The transverse-field Ising model on a sawtooth chain of 3 triangles, at Γ = 1.5

With Pauli matrices on 7 sites, H = C − Γ Σ Xᵢ and C = Σ J ZᵢZⱼ over 9 bonds:
J = 1 on 1–2, 1–3, 2–3, 3–4, 3–5, 4–5, 5–6, 5–7, 6–7
Bound the lowest energy E₀.

Bounds are rounded outwards (lower ones down, upper ones up), and the values g(b) are rounded down before they are summed. Errors come from the printed bounds.

C is least, −3, in 54 configurations, such as {1,5} down, which frustrates 2–3, 3–4, 6–7. So −3 − 7×1.5 = −13.5 ≤ E₀ ≤ −10.5, the energy with every X = 1. Give each site half of its bonds' energy, of size at most ½Σ|J|. Xᵢ anticommutes with that, so E₀ ≥ −5×√(1.5² + 1²) − 2×√(1.5² + 2²) ≥ −14.014. That ignores frustration. Sharing out only 0.35C, and bounding the rest by C's minimum, E₀ ≥ −0.65×3 − 5×√(1.5² + 0.35²) − 2×√(1.5² + 0.7²) ≥ −12.963.

No off-diagonal element is positive, so E₀ ≥ min Hψ/ψ over configurations, for any ψ > 0 (Barta). Take ψ = r^(C/2) with r = 0.774. If flipping site i raises C by 2bᵢ, then Hψ/ψ = Σ g(bᵢ) with g(b) = −b/2 − 1.5×0.774ᵇ, which is at least −2.539 at b = 4, −1.899 at 2, −1.5 at 0, −1.504 at −2, −2.18 at −4. The worst configuration at each value of C:
C | configurations | down spins of the worst | Hψ/ψ
−3 | 54 | {1,5} | g(4) + g(2) + 5g(0) ≥ −11.938
1 | 54 | {3} | g(4) + 3g(0) + 3g(−2) ≥ −11.551
5 | 18 | {1} | g(2) + g(0) + 4g(−2) + g(−4) ≥ −11.595
9 | 2 | {} | 5g(−2) + 2g(−4) ≥ −11.88
So Barta's bound is E₀ ≥ −11.938.

The eigenvector certifies −11.59290 ≤ E₀ ≤ −11.59289. It has mean X ≈ 0.93, and weight ≈ 0.74 on the 54 minima of C. Optimized Barta and Rayleigh bounds, with sizes counted after symmetry, and errors from that upper end relative to the 1.09289 that it gains below −10.5:
  log ψ ∝ C (1 parameter): −11.934 (31%) and −11.5860 (0.63%)
  a weight per bond (4 parameters): −11.853 (24%) and −11.5862 (0.61%)
  + ZᵢZⱼ at distance 2 (6 parameters): −11.656 (5.8%) and −11.59254 (0.032%)
  + all ZᵢZⱼ (7 parameters): −11.656 (5.8%) and −11.59264 (0.023%)
  + any function of each bᵢ (9 parameters): −11.5992 (0.58%) and −11.59288 (<0.01%)
Minimizing ⟨H⟩ subject only to ⟨O†O⟩ ≥ 0 needs no enumeration. It gives −11.659 (6.0%; 24 moments) with O spanned by 1 and single Paulis, −11.659 (6.0%; 44 moments) with bond ZZ too and −11.59293 (<0.01%; 182 moments, 0.1 s) with all bond strings.

The two simple lower bounds at other fields, each retuned, with wC shared out among the sites and the rest bounded by C's minimum:
Γ | w | anticommutation ≥ | r | Barta ≥ | E₀ ≤
0.25 | 0.05 | −4.67 | 0.5 | −4.33 | −4.16
1 | 0.25 | −9.64 | 0.711 | −8.77 | −8.41
3 | 0.75 | −22.92 | 0.864 | −21.92 | −21.63
10 | 1 | −70.65 | 0.953 | −70.34 | −70.21